Concavity between exact solutions for a sextic potential on the line

(a) A particle on the line has H = −d²/dx² + V with V = x⁶/4 − x⁴ − 7x²/2 (ħ²/2m = 1). E₀ is its lowest energy. Enclose E₀ using nearby potentials whose lowest states are known in closed form.
(b) As in (a), with V = x⁶ − 2x⁴ − 8x².
(c) As in (a), with V = 4x⁶ − 4x⁴ − 17x².

Bounds, including those on roots, are rounded outwards (lower ones down, upper ones up). Gaps and percentages come from the rounded numbers as printed.

(a) The ground state has no node, so work among even states. By symmetry all formulas are written for x > 0.

Let λ be the coefficient of x² in V, here −7/2. The lowest level E(λ) is a minimum of linear functions, so it is concave. With φ = e^(x²/2 − x⁴/8),
  Hφ = [(λ + 1/2)x² − 1]φ
  H(x²φ) = [(λ + 5/2)x⁴ − 5x² − 2]φ
  H(x⁴φ) = [(λ + 9/2)x⁶ − 9x⁴ − 12x²]φ
  H(x⁶φ) = [(λ + 13/2)x⁸ − 13x⁶ − 30x⁴]φ
At λ = −2N − 1/2, H keeps polynomials of degree N in x², times φ. The N + 1 eigenfunctions so found have at most N nodes in x > 0, so they are the lowest.

N = 0, λ = −1/2: E = −1.

N = 1, λ = −5/2: the matrix [[−1, −2], [−2, −5]] has the characteristic polynomial E² + 6E + 1, with lowest root −3 − 2√2, between −5.8285 and −5.8284.

N = 2, λ = −9/2: the matrix [[−1, −2, 0], [−4, −5, −12], [0, −2, −9]] has the characteristic polynomial E³ + 15E² + 27E − 51, with lowest root between −12.5176 and −12.5175.

N = 3, λ = −13/2: the matrix [[−1, −2, 0, 0], [−6, −5, −12, 0], [0, −4, −9, −30], [0, 0, −2, −13]] has the characteristic polynomial (E² + 6E − 31)(E² + 22E + 33), with lowest root −11 − 2√22, between −20.3809 and −20.3808.

The chord from N = 1 to 2 lies under the curve, so E₀ ≥ (1/2)(−5.8285) + (1/2)(−12.5176) ≥ −9.1731. The chord from N = 3 to 2, continued, lies over it: E₀ ≤ (3/2)(−12.5175) − (1/2)(−20.3809) ≤ −8.5858. The chord from N = 0 to 1, continued, lies over it: E₀ ≤ (3/2)(−5.8284) − (1/2)(−1) ≤ −8.2426.

So −9.1731 ≤ E₀ ≤ −8.5858, a gap of 12% of the zero-point energy (5.03). Numerically (uncertified) E₀ ≈ −9.00370. On the same scale the lower bound misses it by 3.4%, and the upper bounds −8.5858 and −8.2426 by 8.3% and 15%.

(b) Let λ be the coefficient of x² in V, here −8. With φ = e^(x²/2 − x⁴/4),
  Hφ = [(λ + 2)x² − 1]φ
  H(x²φ) = [(λ + 6)x⁴ − 5x² − 2]φ
  H(x⁴φ) = [(λ + 10)x⁶ − 9x⁴ − 12x²]φ
  H(x⁶φ) = [(λ + 14)x⁸ − 13x⁶ − 30x⁴]φ
At λ = −4N − 2, H keeps polynomials of degree N in x², times φ.

N = 0, λ = −2: E = −1.

N = 1, λ = −6: the matrix [[−1, −2], [−4, −5]] has the characteristic polynomial E² + 6E − 3, with lowest root −3 − 2√3, between −6.4642 and −6.4641.

N = 2, λ = −10: the matrix [[−1, −2, 0], [−8, −5, −12], [0, −4, −9]] has the characteristic polynomial (E − 3)(E² + 18E + 49), with lowest root −9 − 4√2, between −14.6569 and −14.6568.

N = 3, λ = −14: the matrix [[−1, −2, 0, 0], [−12, −5, −12, 0], [0, −8, −9, −30], [0, 0, −4, −13]] has the characteristic polynomial E⁴ + 28E³ + 14E² − 1780E − 1191, with lowest root between −24.5592 and −24.5591.

The chord from N = 1 to 2 lies under the curve, so E₀ ≥ (1/2)(−6.4642) + (1/2)(−14.6569) ≥ −10.5606. The chord from N = 3 to 2, continued, lies over it: E₀ ≤ (3/2)(−14.6568) − (1/2)(−24.5592) ≤ −9.7056. The chord from N = 0 to 1, continued, lies over it: E₀ ≤ (3/2)(−6.4641) − (1/2)(−1) ≤ −9.1961.

So −10.5606 ≤ E₀ ≤ −9.7056, a gap of 13% of the zero-point energy (6.59). Numerically (uncertified) E₀ ≈ −10.30978. On the same scale the lower bound misses it by 3.8%, and the upper bounds −9.7056 and −9.1961 by 9.2% and 17%.

(c) Let λ be the coefficient of x² in V, here −17. With φ = e^(x²/2 − x⁴/2),
  Hφ = [(λ + 5)x² − 1]φ
  H(x²φ) = [(λ + 13)x⁴ − 5x² − 2]φ
  H(x⁴φ) = [(λ + 21)x⁶ − 9x⁴ − 12x²]φ
  H(x⁶φ) = [(λ + 29)x⁸ − 13x⁶ − 30x⁴]φ
At λ = −8N − 5, H keeps polynomials of degree N in x², times φ.

N = 0, λ = −5: E = −1.

N = 1, λ = −13: the matrix [[−1, −2], [−8, −5]] has the characteristic polynomial E² + 6E − 11, with lowest root −3 − 2√5, between −7.4722 and −7.4721.

N = 2, λ = −21: the matrix [[−1, −2, 0], [−16, −5, −12], [0, −8, −9]] has the characteristic polynomial E³ + 15E² − 69E − 339, with lowest root between −17.8059 and −17.8058.

N = 3, λ = −29: the matrix [[−1, −2, 0, 0], [−24, −5, −12, 0], [0, −16, −9, −30], [0, 0, −8, −13]] has the characteristic polynomial (E² − 2E − 147)(E² + 30E − 19), with lowest root −15 − 2√61, between −30.6205 and −30.6204.

The chord from N = 1 to 2 lies under the curve, so E₀ ≥ (1/2)(−7.4722) + (1/2)(−17.8059) ≥ −12.6391. The chord from N = 3 to 2, continued, lies over it: E₀ ≤ (3/2)(−17.8058) − (1/2)(−30.6205) ≤ −11.3984. The chord from N = 0 to 1, continued, lies over it: E₀ ≤ (3/2)(−7.4721) − (1/2)(−1) ≤ −10.7081.

A rough trial state does no better. Take ψ = (1 + 40x²)φ with φ = e^(−3x²/2), so that ψ′/φ = 77x − 120x³. Averaging over the normalized φ², ⟨xⁿ⁺²⟩/⟨xⁿ⟩ = (n + 1)/6, so ⟨x²⟩ = 1/6, ⟨x⁴⟩ = 1/12, ⟨x⁶⟩ = 5/72, ⟨x⁸⟩ = 35/432 and ⟨x¹⁰⟩ = 35/288. Then
  norm = ⟨1600x⁴ + 80x² + 1⟩ = 400/3 + 40/3 + 1 = 443/3
  kinetic = ⟨14400x⁶ − 18480x⁴ + 5929x²⟩ = 1000 − 1540 + 5929/6 = 2689/6
  potential = ⟨6400x¹⁰ − 6080x⁸ − 27516x⁶ − 1364x⁴ − 17x²⟩ = 7000/9 − 13300/27 − 11465/6 − 341/3 − 17/6 = −47038/27
and E₀ ≤ (2689/6 − 47038/27)/(443/3) = −69875/7974 < −8.7628.

So −12.6391 ≤ E₀ ≤ −11.3984, a gap of 14% of the zero-point energy (8.80). Numerically (uncertified) E₀ ≈ −12.26946. On the same scale the lower bound misses it by 4.2%, and the upper bounds −11.3984, −10.7081 and −8.7628 by 9.9%, 18% and 40%.